Is there a complete gap above band 1 of a body-centred tetragonal lattice with space group I4?

An atom in the infinite continuum has H = −∇² + V with

V = 1.5 (cos x cos z + cos y cos z) + [cos(2x + y) sin z + cos(x − 2y) sin z].

The coordinates are the phases bᵢ·r of the conventional cell's reciprocal basis, so ∇² = ∂x² + ∂y² + 0.75∂z², with energies in units of ħ²b₁²/2m. Reciprocal vectors G = (h, j, l) have integer entries with h + j + l even, and |G|² = h² + j² + 0.75l². Bound Δ = min E₂(k) − max E₁(k), over the whole Brillouin zone of the primitive cell.

Bounds are rounded outwards (lower ones down, upper ones up), and squared distances are rounded up. Percentages and bounds on Δ come from the printed numbers, unless marked “before rounding” or “by slope”.

Term by term V ≥ −(1.5×2 + 1×2) = −5, and subdividing the cell proves V ≥ v = −3.61. Treated as separate oscillators (uncertified), the wells give Δ ≈ 1.2.

well at (in units of π) | per primitive cell | V | curvatures κ | quanta √(2κ) | lowest level
(0, 0, 1.19) | 1 | −3.61 | 2.70, 4.02, 4.02 | 2.32, 2.84, 2.84 | 0.39
(0.17, 0.55, 0.66) | 4 | −2.19 | 0.822, 4.56, 5.12 | 1.28, 3.02, 3.20 | 1.56

Symmetry and time reversal leave 1/8 of the zone, a polyhedron with corners Γ = (0, 0, 0), (1/2, 1/2, 0), (1/2, −1/2, 0), (1/2, 1/2, 1/2), (1/2, −1/2, 1/2), (0, 0, 1), (7/8, 1/8, 0), (7/8, −1/8, 0), (1/8, 1/8, 1) and (1/8, −1/8, 1), where |k|² ≤ 25/32. Plane waves up to a cutoff give upper bounds. On the rest H(k) ≥ d(G) = (|G| − |k|max)² − 3.61. If every d exceeds 0.8, subtracting Σ V|G⟩⟨G|V/(d − 0.8) over them (Schur) gives a lower matrix, whose levels below 0.8 are lower bounds at every k. Where a coarse search puts the edges, the two matrices give:

G² up to | waves | least d | E₁ at (0, 0, 1) | E₂ at (1/2, 1/2, 0)
5 | 27 | (√5.75 − 0.884)² − 3.61 ≈ −1.3 | ≤ −0.467, no lower bound | ≤ 0.374, no lower bound
8 | 63 | (√9.75 − 0.884)² − 3.61 ≈ 1.4 | [−0.708, −0.567] | [0.057, 0.206]
14 | 145 | (√15.75 − 0.884)² − 3.61 ≈ 5.9 | [−0.5921, −0.5888] | [0.1845, 0.1860]
23.75 | 305 | (√25.75 − 0.884)² − 3.61 ≈ 13.9 | [−0.590401, −0.590370] | [0.185195, 0.185236]

With 305 waves, the symmetry points and corners show that Δ ≤ 0.186 + 0.591 = 0.777:

k | levels for V = 0 | E₁ | E₂
Γ | 0, 7/4 (×8) | [−0.752, −0.751] | [0.719, 0.720]
(1/2, 0, 1/2) | 7/16 (×2) | [−0.650, −0.649] | [0.263, 0.264]
(1/2, 1/2, 0) | 1/2 (×2) | [−0.628, −0.626] | [0.185, 0.186]
(1/2, 1/2, 1/2) | 11/16 (×4) | [−0.625, −0.624] | [0.348, 0.349]
(0, 0, 1) | 3/4 (×2) | [−0.591, −0.590] | [0.412, 0.413]
(7/8, 1/8, 0) | 25/32 (×4) | [−0.596, −0.595] | [0.417, 0.418]

In between, use that H(k) − |k|² is affine in k. Cut the domain into seven cells and freeze the lowest state of each centre. Its energy is at least E₁ and convex in k, so the corners prove E₁ ≤ −0.320:

corners (worst 6 cells) | top Ritz value there
Γ, (1/2, 1/2, 1/2), (1/2, −1/2, 1/2), (1/8, −1/8, 1) | −0.502, −0.320, −0.367, −0.368
Γ, (1/2, 1/2, 1/2), (1/2, −1/2, 1/2), (7/8, −1/8, 0) | −0.497, −0.322, −0.367, −0.361
Γ, (0, 0, 1), (1/8, 1/8, 1), (1/8, −1/8, 1) | −0.338, −0.517, −0.502, −0.502
Γ, (1/2, 1/2, 0), (1/2, 1/2, 1/2), (7/8, 1/8, 0) | −0.452, −0.556, −0.454, −0.386
Γ, (1/2, 1/2, 1/2), (7/8, 1/8, 0), (7/8, −1/8, 0) | −0.415, −0.386, −0.461, −0.409
Γ, (1/2, −1/2, 0), (1/2, −1/2, 1/2), (7/8, −1/8, 0) | −0.452, −0.556, −0.454, −0.386

For E₂, cut the domain afresh, and in each cell add to the lower matrix a large multiple of the projector on the centre's lowest state. That has rank one, so the least eigenvalue μ is still at most E₂. For any point c, μ − |k − c|² is concave in k, so its least value at the corners bounds the whole cell. With rounded entries this gives E₂ ≥ −0.106:

corners (worst 6 cells) | μ there | c | squared distance to c | least difference
Γ, (1/2, 1/2, 1/2), (1/2, −1/2, 1/2), (1/8, −1/8, 1) | 0.624, 0.135, 0.158, 0.254 | (0.5, 0.01, 0.5) | 0.438, 0.241, 0.261, 0.347 | −0.106
Γ, (1/2, 1/2, 1/2), (1/2, −1/2, 1/2), (7/8, −1/8, 0) | 0.614, 0.148, 0.174, 0.237 | (0.51, 0.01, 0.48) | 0.433, 0.241, 0.261, 0.325 | −0.093
Γ, (1/2, 1/2, 1/2), (1/8, 1/8, 1), (1/8, −1/8, 1) | 0.583, 0.191, 0.324, 0.284 | (0.33, 0.22, 0.7) | 0.525, 0.138, 0.119, 0.229 | 0.053
Γ, (1/2, 1/2, 1/2), (7/8, 1/8, 0), (7/8, −1/8, 0) | 0.543, 0.228, 0.323, 0.267 | (0.63, 0.19, 0.24) | 0.477, 0.164, 0.108, 0.203 | 0.064
Γ, (1/2, 1/2, 0), (1/2, 1/2, 1/2), (7/8, 1/8, 0) | 0.569, 0.141, 0.274, 0.301 | (0.54, 0.38, 0.07) | 0.440, 0.020, 0.155, 0.181 | 0.119
Γ, (1/2, −1/2, 0), (1/2, −1/2, 1/2), (7/8, −1/8, 0) | 0.568, 0.141, 0.274, 0.302 | (0.54, −0.38, 0.07) | 0.440, 0.020, 0.155, 0.181 | 0.119

Conversely, E₁ ≥ −0.590401 at (0, 0, 1) and E₂ ≤ 0.185236 at (1/2, 1/2, 0), so Δ ≤ 0.775637. The slack is the distance to that, as a share of its size. Now bisect the worst cell repeatedly, each half keeping its parent's bound if that is better. Here the corner values and distances aren't rounded. For comparison, the last column uses only that √(E + 3.61) has slope at most 1 in k, with at least as many cells.

cells | max E₁ ≤ | min E₂ ≥ | Δ ≥ | slack | time | Δ ≥, by slope
7 + 7 | −0.320 | −0.103 | 0.217 | 72% | 1.4 s | −3.830
40 + 40 | −0.447 | 0.139 | 0.586 | 24% | 16 s | −2.101
200 + 200 | −0.565 | 0.184 | 0.749 | 3.4% | 85 s | −0.705
800 + 200 | −0.59006 | 0.18498 | 0.77504 | 0.077% | 120 s | −0.049

So 0.77504 ≤ Δ ≤ 0.775637, and the gap is complete. Before rounding, the cutoff's uncertainty in the two levels behind the upper bound makes up 12% of this interval. Discarding the cells whose bounds rule them out puts the minimum within 0.056 of (1/2, −1/2, 0), up to symmetry. The oscillator estimate is about 1.5 times the gap.

The same proof at other depths gives:

V scaled by | max E₁ | min E₂ | Δ
0.25 | [0.558, 0.583] | [0.463, 0.481] | [−0.120, −0.077]
0.5 | [0.228, 0.248] | [0.419, 0.423] | [0.171, 0.195]
0.75 | [−0.160, −0.138] | [0.323, 0.325] | [0.461, 0.485]
1 | [−0.590401, −0.59006] | [0.18498, 0.185236] | [0.77504, 0.775637]

The gap opens between 0.25 and 0.5 times this depth.